Bounds on Be₂H⁷⁺ (line with spacings R and 2R, R = 0.8 bohr) carried over from other molecules

Two electrons move in the continuum around fixed nuclei: Be(1), Be(2) and H lie on a line in that order, with spacings R and 2R, where R = 0.8. In atomic units Ĥ = h₁ + h₂ + 1/r₁₂, with h = −∇²/2 − 4/r_Be(1) − 4/r_Be(2) − 1/r_H. Energies omit the nuclear repulsion, 16/0.8 + 4/1.6 + 4/2.4 ≈ 24.167. The point group is C∞v, of whose rotations about the z axis only multiples of 45° are used to sort the states. How well do certified results for other charges and sizes bound the energy E of its lowest singlet and triplet, with no new integral?

Bounds are rounded outwards (lower ones down, upper ones up), with L/κ and its weighted sum rounded down and the cost of missing charge up. Percentages come from the printed numbers.

Let another molecule have the certified lower bound L, and fit on some of these centres when enlarged κ times. Scaling gives κT − ΣZ/r + 1/r₁₂ ≥ L/κ with its charges Z, where T is the kinetic energy. From a library of solved molecules of comparable charge and size, a linear program picks some, with weights w that use no more repulsion than Ĥ has (Σw ≤ 1), and leave a share t = 1 − Σwκ ≥ 0 of T. If charges totalling z are missing once w is rounded down, they and tT are bounded like a hydrogenic atom, which costs z²/t for singlets and 5z²/(8t) for triplets. Then E is at least Σ wL/κ less that cost. Each row names a molecule, its charges and the centres that it is put on, and κ is the first two centres' distance here over that in the molecule (rounded up if irrational).

singlets of diatomics | L | κ | Z at Be(1) | Z at Be(2) | Z at H | L/κ | w
Li₂⁴⁺ (3, 3) on Be(1), Be(2) | −13.512 | 0.8/1.25 = 0.64 | 3 | 3 | 0 | −21.113 | 0.625
N₂¹²⁺ (7, 7) on Be(1), Be(2) | −79.698 | 0.8/0.5 = 1.6 | 7 | 7 | 0 | −49.812 | 13/56
N₂¹²⁺ (7, 7) on Be(1), H | −57.682 | 2.4/1.5 = 1.6 | 7 | 0 | 7 | −36.052 | 1/14
N₂¹²⁺ (7, 7) on Be(2), H | −62.137 | 1.6/1 = 1.6 | 0 | 7 | 7 | −38.836 | 1/14
weighted sum |  | 1 | 4 | 4 | 1 | −30.1083 | 1

No charge is missing, so E ≥ −30.1083.

singlets of up to three centres | L | κ | Z at Be(1) | Z at Be(2) | Z at H | L/κ | w
Li₂He⁶⁺ (3, 3, 2) on Be(1), Be(2), H | −16.582 | 0.8/1 = 0.8 | 3 | 3 | 2 | −20.728 | 0.5
Be₂⁶⁺ (4, 4) on Be(1), Be(2) | −26.344 | 0.8/0.8 = 1 | 4 | 4 | 0 | −26.344 | 1/3
N₂¹²⁺ (7, 7) on Be(1), Be(2) | −79.698 | 0.8/0.5 = 1.6 | 7 | 7 | 0 | −49.812 | 1/6
weighted sum |  | 1 | 4 | 4 | 1 | −27.4474 | 1

No charge is missing, so E ≥ −27.4474. From above, the library's best singlet trial function for this shape, that of Li₂H⁵⁺ (3, 3, 1) on Be(1), Be(2), H, with κ = 0.8, has T ≤ 8.086, 1/r₁₂ ≤ 1.362 and Σ1/r ≥ 3.953 at Be(1), 4.168 at Be(2) and 0.830 at H, so E ≤ 8.086/0.8² + (1.362 − 4·3.953 − 4·4.168 − 0.830)/0.8 ≤ −27.305.

triplets of diatomics | L | κ | Z at Be(1) | Z at Be(2) | Z at H | L/κ | w
Li₂⁴⁺ (3, 3) on Be(1), Be(2) | −12.860 | 0.8/1.25 = 0.64 | 3 | 3 | 0 | −20.094 | 0.625
N₂¹²⁺ (7, 7) on Be(1), Be(2) | −73.831 | 0.8/0.5 = 1.6 | 7 | 7 | 0 | −46.145 | 0.22
N₂¹²⁺ (7, 7) on Be(1), H | −57.681 | 2.4/1.5 = 1.6 | 7 | 0 | 7 | −36.051 | 4/49
OC¹²⁺ (8, 6) on Be(2), H | −63.101 | 1.6/1 = 1.6 | 0 | 8 | 6 | −39.439 | 1/14
weighted sum |  | 6106/6125 | 5581/1400 | 5581/1400 | 1 | −28.4707 | 9781/9800

With z = 19/1400 + 19/1400 and t = 19/6125, E ≥ −28.4707 − 0.1485 = −28.6192.

triplets of up to three centres | L | κ | Z at Be(1) | Z at Be(2) | Z at H | L/κ | w
Li₂He⁶⁺ (3, 3, 2) on Be(1), Be(2), H | −15.237 | 0.8/1 = 0.8 | 3 | 3 | 2 | −19.047 | 0.5
Be₂⁶⁺ (4, 4) on Be(1), Be(2) | −24.146 | 0.8/0.8 = 1 | 4 | 4 | 0 | −24.146 | 1/3
N₂¹²⁺ (7, 7) on Be(1), Be(2) | −73.831 | 0.8/0.5 = 1.6 | 7 | 7 | 0 | −46.145 | 1/6
weighted sum |  | 1 | 4 | 4 | 1 | −25.2630 | 1

No charge is missing, so E ≥ −25.2630. From above, the library's best triplet trial function for this shape, that of Li₂H⁵⁺ (3, 3, 1) on Be(1), Be(2), H, with κ = 0.8, has T ≤ 10.438, 1/r₁₂ ≤ 0.935 and Σ1/r ≥ 4.149 at Be(1), 4.159 at Be(2) and 0.839 at H, so E ≤ 10.438/0.8² + (0.935 − 4·4.149 − 4·4.159 − 0.839)/0.8 ≤ −25.110.

Solving this system directly shows the losses. In brackets is each bound's distance from the direct upper bound, relative to the ionization energy (the ion's ground energy, from a separate trial function, less this level's upper bound: −14.647 + 27.373 = 12.726 for ¹Σ⁺, −14.647 + 25.188 = 10.541 for ³Σ⁺):

spin | direct enclosure | direct, without electron repulsion | carried lower bounds | carried upper bound
singlet | [−27.3736019, −27.3735418] | −29.308 (15%) | −30.1083 (21%), −27.4474 (0.58%) | −27.305 (0.54%)
triplet | [−25.1886099, −25.1885744] | −26.424 (12%) | −28.6192 (33%), −25.2630 (0.71%) | −25.110 (0.75%)

The carried bounds alone put the triplet at least 2.0420 above the singlet.